Barta's rule for the spin-1/2 XXZ model on a graph of six sites and eight bonds

The bonds ⟨ij⟩ are 1–2, 1–3, 2–3, 2–4, 3–5, 4–5, 4–6, 5–6. H = Σ J [SᵢˣSⱼˣ + SᵢʸSⱼʸ + Δ SᵢᶻSⱼᶻ], in the sector whose total Sᶻ is N below its maximum. Does Barta's rule, that E₀ ≥ min Hψ/ψ for positive ψ, apply to the lowest level E₀ of the sector named? Enclose that level.
  (a) N = 3; J = 4; Δ = 0; odd under the site swap (1 6)(2 4)(3 5), odd under the site swap (1 6)(2 5)(3 4) and odd under ↑ ↔ ↓
  (b) N = 3; J = 4; Δ = 2; odd under the site swap (1 6)(2 4)(3 5), odd under the site swap (1 6)(2 5)(3 4) and odd under ↑ ↔ ↓
  (c) N = 3; J = 4 on 2–4, 3–5 and 8 elsewhere; Δ = 1; odd under the site swap (1 6)(2 4)(3 5), odd under the site swap (1 6)(2 5)(3 4) and odd under ↑ ↔ ↓

Bounds are rounded outwards (lower ones down, upper ones up). Percentages come from the rounded numbers as printed.

(a) The amplitudes (with their weights) are ψ₁ on ↓↓↓↑↑↑ (2), ψ₂ on ↓↓↑↓↑↑ (4), ψ₃ on ↓↓↑↑↓↑ (4), ψ₄ on ↓↓↑↑↑↓ (8), ψ₅ on ↓↑↑↓↓↑ (2). The weight w counts the configurations that share an amplitude, up to a sign. H is symmetric for the squared norm Σ wψ², and ⟨H⟩ = Σ wψ(Hψ)/Σ wψ². Now
  (Hψ)₁ = 4ψ₃
  (Hψ)₂ = 4ψ₃ + 4ψ₄
  (Hψ)₃ = 2ψ₁ + 4ψ₂ + 4ψ₄ + 2ψ₅
  (Hψ)₄ = 2ψ₂ + 2ψ₃ − 2ψ₅
  (Hψ)₅ = 4ψ₃ − 8ψ₄
The rule needs every off-diagonal element of H to be negative or zero. Around ψ₃ → ψ₂ → ψ₄ → ψ₃ the elements are 4, 4, 2. An odd number are positive, and changing the signs of amplitudes keeps the elements' product. So they cannot all be made negative, and the rule does not apply.

For an upper bound, ψ = (3, 1, −5, 3, 6) has Hψ = (−20, −8, 34, −20, −44) and ⟨H⟩ = (−120 − 32 − 680 − 480 − 528)/(18 + 4 + 100 + 72 + 72) = −920/133 ≤ −6.9172. Yet (1, 1, 3, 1, 1) goes to (12, 16, 12, 6, 4), from which the rule would give the false E₀ ≥ 4.

Making every off-diagonal element negative can only lower E₀, as replacing ψ by |ψ| shows, and then the rule holds. That matrix maps (4, 6, 8, 5, 8) to (−32, −52, −68, −44, −72), so E₀ ≥ −9. Completing squares keeps the signs:
  ⟨ψ|H + 7|ψ⟩ = (2/7)(7ψ₁ + 4ψ₃)² + (4/7)(7ψ₂ + 4ψ₃ + 4ψ₄)² + (2/7)(4ψ₃ − 8ψ₄ + 7ψ₅)² + (4/119)(17ψ₃ + 28ψ₄)² + (264/119)ψ₄² ≥ 0,
so E₀ ≥ −7.

Hence −7 ≤ E₀ ≤ −6.9172, a gap of 1.2% of the trial energy's depth below the best unsymmetrized configuration (at 0). Numerically (uncertified) E₀ ≈ −6.9282, so the lower bound has 87% of the slack.

(b) Now
  (Hψ)₁ = 8ψ₁ + 4ψ₃
  (Hψ)₂ = 4ψ₃ + 4ψ₄
  (Hψ)₃ = 2ψ₁ + 4ψ₂ − 8ψ₃ + 4ψ₄ + 2ψ₅
  (Hψ)₄ = 2ψ₂ + 2ψ₃ − 4ψ₄ − 2ψ₅
  (Hψ)₅ = 4ψ₃ − 8ψ₄ − 8ψ₅
Around ψ₃ → ψ₂ → ψ₄ → ψ₃ the elements are 4, 4, 2, so again the rule does not apply.

For an upper bound, ψ = (1, 1, −6, 3, 8) has Hψ = (−16, −12, 82, −38, −112) and ⟨H⟩ = (−32 − 48 − 1968 − 912 − 1792)/(2 + 4 + 144 + 72 + 128) = −2376/175 ≤ −13.5771. Yet (1, 1, 3, 1, 1) goes to (20, 16, −12, 2, −4), from which the rule would give the false E₀ ≥ −4.

With its off-diagonal elements made negative, H maps (2, 5, 10, 5, 12) to (−24, −60, −148, −74, −176), so E₀ ≥ −74/5 = −14.8. Better,
  ⟨ψ|H + 14|ψ⟩ = (4/11)(11ψ₁ + 2ψ₃)² + (4/3)(2ψ₃ − 4ψ₄ + 3ψ₅)² + (8/7)(7ψ₂ + 2ψ₃ + 2ψ₄)² + (16/1491)(29ψ₃ + 71ψ₄)² + (2824/781)ψ₃² ≥ 0,
so E₀ ≥ −14.

Hence −14 ≤ E₀ ≤ −13.5771, a gap of 7.6% of the trial energy's depth below the best unsymmetrized configuration (at −8). Numerically E₀ ≈ −13.5988, so the lower bound has 95% of the slack.

(c) Now
  (Hψ)₁ = 10ψ₁ + 4ψ₃
  (Hψ)₂ = −2ψ₂ + 8ψ₃ + 8ψ₄
  (Hψ)₃ = 2ψ₁ + 8ψ₂ − 6ψ₃ + 8ψ₄ + 2ψ₅
  (Hψ)₄ = 4ψ₂ + 4ψ₃ − 2ψ₄ − 4ψ₅
  (Hψ)₅ = 4ψ₃ − 16ψ₄ − 6ψ₅
Around ψ₃ → ψ₂ → ψ₄ → ψ₃ the elements are 8, 8, 4, so again the rule does not apply.

For an upper bound, ψ = (1, 1, −6, 4, 9) has Hψ = (−14, −18, 96, −64, −142) and ⟨H⟩ = (−28 − 72 − 2304 − 2048 − 2556)/(2 + 4 + 144 + 128 + 162) = −876/55 ≤ −15.9272. Yet (1, 1, 3, 1, 3) goes to (22, 30, 6, 2, −22), from which the rule would give the false E₀ ≥ −22/3.

With its off-diagonal elements made negative, H maps (2, 6, 8, 5, 8) to (−12, −116, −156, −98, −160), so E₀ ≥ −20. Better,
  ⟨ψ|H + 16|ψ⟩ = (4/13)(13ψ₁ + 2ψ₃)² + (4/5)(2ψ₃ − 8ψ₄ + 5ψ₅)² + (8/7)(7ψ₂ + 4ψ₃ + 4ψ₄)² + (16/3255)(58ψ₃ + 93ψ₄)² + (904/1209)ψ₃² ≥ 0,
so E₀ ≥ −16.

Hence −16 ≤ E₀ ≤ −15.9272, a gap of 0.73% of the trial energy's depth below the best unsymmetrized configuration (at −6). Numerically E₀ ≈ −15.9344, so the lower bound has 90% of the slack.